Two-electron density-matrix bounds for the ketene radical cation (H₂CCO⁺) with C–H at 1.9 Å, (9e, 9o)

The model geometry is planar C2v, with these bond lengths in Å: C1–C2 1.38; C2–O 1.12; C1–H1, C1–H2 1.09. Angles: C1–C2–O 180°, H1–C1–C2 119°. From there C1–H1 and C1–H2 are set to 1.9 Å, the pieces moving rigidly. H is the Coulomb Hamiltonian of 9 electrons in the 9 natural orbitals of a ²B₁ CASSCF/cc-pVDZ solution, with 6 inner orbitals (6 a₁) kept full. This finite model is defined by its integrals in double precision, and its lower bounds say nothing about the continuum.

Orbitals (C2v labels; main atomic weights):
1 (b₁): π(C2–O); O 2p 64%, C2 2p 34%
2 (b₂): in-plane π(C2–O); O 2p 64%, C2 2p 33%
3 (a₁): σ(C–H); C1 2s 40%, H 1s 31%
4 (b₂): σ(C–H); C1 2p 50%, H 1s 43%
5 (b₁): mixed π; C1 2p 79%, O 2p 12%
6 (a₁): σ*(C–H); H 1s 67%, C1 2s 20%
7 (b₂): σ*(C–H); H 1s 55%, C1 2p 34%
8 (b₂): in-plane π*(C2–O); C2 2p 57%, O 2p 23%
9 (b₁): π*(C1–C2, C2–O); C2 2p 55%, O 2p 22%

The determinant Φ with occupations |222210000⟩ and unpaired spins up lies at −151.1360 hartree. E is H's lowest doublet eigenvalue, in millihartree (mEh) from there, and −E will be called the correlation energy. How closely does each positivity condition bound E, and what does it forbid?

Energy bounds are rounded outwards (lower ones down, upper ones up). The gaps and percentages that follow come from the printed numbers, and are rounded down where marked ≥.

⟨H⟩ is linear in the one- and two-electron density matrices (the moments), so its minimum under conditions that every state obeys is a lower bound, here certified in interval arithmetic. The minimizing moments are called the optimum. With annihilators a, occupations n = a†a and their total N, ⟨B†B⟩ ≥ 0 for any linear combination B of monomials aa (D), a†a† (Q) or a†a (G). For aaa (T1) or a†aa (T2), the three-electron terms cancel in ⟨B†B + BB†⟩ ≥ 0. With S_z = S = 1/2, the sum rules are ⟨X(N↑ − 5)⟩ = ⟨X(N↓ − 4)⟩ = ⟨XS₊⟩ = 0 for X = 1 or a†a. They fix 10 ↑↑, 20 ↑↓ and 6 ↓↓ electron pairs, and 6, 20 and 10 hole pairs. The 1,367 distinct moments fill blocks of these sizes.
operators | A₁ | A₂ | B₁ | B₂
D, Q, ΔS_z = 0 | 29 | 24 | 12 | 16
D, Q, ΔS_z = ±1 | 10 | 12 | 6 | 8
G, ΔS_z = 0 | 58 | 48 | 24 | 32
G, ΔS_z = ±1 | 29 | 24 | 12 | 16
T1, ΔS_z = ±1/2 | 70 | 72 | 90 | 92
T1, ΔS_z = ±3/2 | 18 | 24 | 22 | 20
T2, ΔS_z = ±1/2 | 228 | 216 | 297 | 312
T2, ΔS_z = ±3/2 | 70 | 72 | 90 | 92

H couples Φ by V = 163 mEh to a function with occupations |221111100⟩ that lies Δ = 833 above it, so those two alone reach about Δ/2 − √(V² + Δ²/4) = −31. Full CI (2,252 ²B₁ functions) gives a state Ψ with the leading weights |222210000⟩ 0.770, |221111100⟩ 0.051, |222010200⟩ 0.026, |221211000⟩ 0.025, |220212000⟩ 0.020, |222110100⟩ 0.018 and occupations 1.948, 1.947, 1.851, 1.812, 1.004, 0.179, 0.160, 0.050, 0.049. Ψ proves E ≤ −199.116 and is numerically exact, so a lower bound's gap to that is its own slack. Among cheaper upper bounds, CISD (129 functions) gives −170, CISDT (553 functions) gives −179.4 and CISDTQ (1,317 functions) gives −197.21, with excitations counted by orbital occupations.

In the ladder, Pauli caps each spin orbital at one electron. An eigenvalue is the least value of a condition's mean square over B with coefficients of norm 1, and the last column has those below −10⁻⁵ of the next two conditions, at each optimum.
conditions | E ≥ | gap | gap over −E | seconds | eigenvalues
D | −6850 | 6650.884 | 3340% | 1.5 | Q −3.5, G −16
D+Pauli | −5601 | 5401.884 | 2713% | 1.7 | Q −1.0, G −6.7
DQ | −2106 | 1906.884 | 958% | 1.7 | G −2.7, T1 −0.50
DG | −230.2 | 31.084 | 16% | 2.6 | Q −0.045, T1 −0.052
DQG | −225.8 | 26.684 | 13% | 2.7 | T1 −0.025, T2 −0.040
DQG+T1 | −211.30 | 12.184 | 6.1% | 6.0 | T2 −0.011
DQG+T2 | −201.064 | 1.948 | 0.98% | 41 | T1 −0.00030
DQG+T1+T2 | −201.020 | 1.904 | 0.96% | 43 | –

D alone lets orbital 3 [σ(C–H)] hold 3.56 electrons, and Pauli closes 19% of the D gap.

The D+Pauli optimum violates Q, for example on orbital 3 [σ(C–H)]. For B = a†₃↑a†₃↓, B†B = (1−n₃↑)(1−n₃↓) = 1 − n₃↑ − n₃↓ + n₃↑n₃↓ has the mean 0.031 in Ψ, but −0.644 in that optimum. In all, Q closes 65% of the D+Pauli gap. Imposing this inequality alone gives E ≥ −5458, or 4.1% of the gain from Q.

The DQ optimum violates G, for example on orbitals 1 [π(C2–O)], 4 [σ(C–H)], 7 [σ*(C–H)] and 9 [π*(C1–C2, C2–O)]. Take B₁ = a†₄↑a₁↓ and B₂ = a†₇↑a₉↓.
rounded mean of | Ψ | DQ
B₁†B₁ = n₁↓(1−n₄↑) = n₁↓ − n₁↓n₄↑ | 0.086 | −0.030
B₂†B₂ = (1−n₇↑)n₉↓ = n₉↓ − n₇↑n₉↓ | 0.018 | −0.103
B₁†B₂ = a†₁↓a₄↑a†₇↑a₉↓ = a†₁↓a†₇↑a₉↓a₄↑ | 0.003 | −0.597
The last column's −0.103 for B₂ is already impossible, and the cross term makes it worse. For B = B₁ + B₂, ⟨B†B⟩ = −0.030 − 0.103 − 2×0.597 = −1.327, against 0.110 in Ψ. In all, G closes 99% of the DQ gap. Imposing this 2×2 block alone gains next to nothing. All of G on these 4 orbitals gives E ≥ −2102, or 0.2% of the gain from G.

The DG optimum violates Q, for example on orbitals 4 [σ(C–H)] and 6, 7 [σ*(C–H)]. Take B₁ = a†₇↑a†₇↓, B₂ = a†₆↑a†₆↓ and B₃ = a†₄↑a†₄↓.
rounded mean of | Ψ | DG
B₁†B₁ = (1−n₇↑)(1−n₇↓) = 1 − n₇↑ − n₇↓ + n₇↑n₇↓ | 0.877 | 0.872
B₂†B₂ = (1−n₆↑)(1−n₆↓) = 1 − n₆↑ − n₆↓ + n₆↑n₆↓ | 0.867 | 0.870
B₃†B₃ = (1−n₄↑)(1−n₄↓) = 1 − n₄↑ − n₄↓ + n₄↑n₄↓ | 0.053 | 0.054
B₁†B₂ = a₇↓a₇↑a†₆↑a†₆↓ = a†₆↑a†₆↓a₇↓a₇↑ | 0.029 | 0.039
B₁†B₃ = a₇↓a₇↑a†₄↑a†₄↓ = a†₄↑a†₄↓a₇↓a₇↑ | −0.165 | −0.193
B₂†B₃ = a₆↓a₆↑a†₄↑a†₄↓ = a†₄↑a†₄↓a₆↓a₆↑ | −0.123 | −0.148
For B = B₁ + B₂ + 5B₃, the last column gives ⟨B†B⟩ = 0.872 + 0.870 + 25×0.054 + 2×0.039 − 10×0.193 − 10×0.148 = −0.240, against 0.247 in Ψ. In all, Q closes 14% of the DG gap. Imposing this 3×3 block alone gains next to nothing. All of Q on these 3 orbitals gains next to nothing.

The DQG optimum violates T1, for example on orbitals 3, 4 [σ(C–H)] and 6 [σ*(C–H)]. Take B₁ = a₄↓a₄↑a₃↓ and B₂ = a₆↓a₆↑a₃↓ (braces are anticommutators).
rounded mean of | Ψ | DQG
{B₁†, B₁} = n₃↓n₄↑n₄↓ + (1−n₃↓)(1−n₄↑)(1−n₄↓) = 1 − n₃↓ − n₄↑ − n₄↓ + n₃↓n₄↑ + n₃↓n₄↓ + n₄↑n₄↓ | 0.824 | 0.827
{B₂†, B₂} = n₃↓n₆↑n₆↓ + (1−n₃↓)(1−n₆↑)(1−n₆↓) | 0.021 | 0.005
{B₁†, B₂} = [n₃↓ + (1−n₃↓)]a†₄↑a†₄↓a₆↓a₆↑ = a†₄↑a†₄↓a₆↓a₆↑ | −0.123 | −0.132
In the last column the cross term's size exceeds the Cauchy–Schwarz limit √(0.827×0.005) = 0.064. For B = B₁ + 5B₂, ⟨B†B + BB†⟩ = 0.827 + 25×0.005 − 10×0.132 = −0.368, against 0.119 in Ψ. In all, T1 closes 54% of the DQG gap. Imposing this 2×2 block alone gives E ≥ −225.5, or 2.1% of the gain from T1. All of T1 on these 3 orbitals gives E ≥ −225.4, or 2.8% of that gain.

The DQG optimum violates T2, for example on orbitals 3, 4 [σ(C–H)] and 6 [σ*(C–H)]. Take B₁ = a†₆↓a₄↓a₃↓ and B₂ = a†₄↑a₆↑a₃↓.
rounded mean of | Ψ | DQG
{B₁†, B₁} = n₃↓n₄↓(1−n₆↓) + (1−n₃↓)(1−n₄↓)n₆↓ = n₆↓ + n₃↓n₄↓ − n₃↓n₆↓ − n₄↓n₆↓ | 0.830 | 0.833
{B₂†, B₂} = n₃↓(1−n₄↑)n₆↑ + (1−n₃↓)n₄↑(1−n₆↑) | 0.027 | 0.011
{B₁†, B₂} = [n₃↓ + (1−n₃↓)]a†₄↑a†₄↓a₆↓a₆↑ = a†₄↑a†₄↓a₆↓a₆↑ | −0.123 | −0.132
In the last column the cross term's size exceeds the Cauchy–Schwarz limit √(0.833×0.011) = 0.096. For B = B₁ + 5B₂, ⟨B†B + BB†⟩ = 0.833 + 25×0.011 − 10×0.132 = −0.212, against 0.275 in Ψ. In all, T2 closes 93% of the DQG gap. Imposing this 2×2 block alone gains next to nothing. All of T2 on these 3 orbitals gives E ≥ −225.6, or 0.8% of the gain from T2.

T2 closes 84% of the DQG+T1 gap. Its eigenvalue −0.011 at that optimum belongs to B = 0.24 a†₅↑a₅↓a₄↑ + 0.19 n₈↑a₈↓ + 0.19 a†₁↓a₉↓a₂↓ + 0.19 a†₄↓a₇↓a₂↓ − 0.16 n₂↓a₈↓ + …

The optima's moments, here and above, are uncertified. In this selection, n with no arrow counts both spins, and S is an orbital's spin.
rounded mean of | Ψ | DQG+T1+T2 | DQG+T1 | DQG | DQ
n₁ | 1.948 | 1.946 | 1.939 | 1.935 | 1.029
n₂ | 1.947 | 1.944 | 1.938 | 1.932 | 1.024
n₃ | 1.851 | 1.849 | 1.846 | 1.839 | 1.150
n₄ | 1.812 | 1.809 | 1.796 | 1.787 | 1.141
n₅ | 1.004 | 1.004 | 1.004 | 1.009 | 1.068
n₆ | 0.179 | 0.181 | 0.190 | 0.191 | 0.852
n₇ | 0.160 | 0.164 | 0.177 | 0.183 | 0.915
n₈ | 0.050 | 0.052 | 0.056 | 0.063 | 0.919
n₉ | 0.049 | 0.052 | 0.055 | 0.060 | 0.901
a†₇↑a†₇↓a₄↓a₄↑ | −0.165 | −0.168 | −0.178 | −0.183 | −0.077
a†₆↑a†₆↓a₃↓a₃↑ | −0.149 | −0.150 | −0.152 | −0.157 | −0.076
a†₆↑a†₆↓a₄↓a₄↑ | −0.123 | −0.122 | −0.119 | −0.132 | 0.022
S₃·S₄ | −0.040 | −0.041 | −0.040 | −0.036 | 0.022
S₆·S₇ | −0.040 | −0.040 | −0.039 | −0.040 | 0.040

So −201.020 ≤ E ≤ −199.116. CISD provably holds at least 170/225.8 ≥ 75.2% of the correlation energy by DQG, and 170/201.020 ≥ 84.5% by DQG+T1+T2.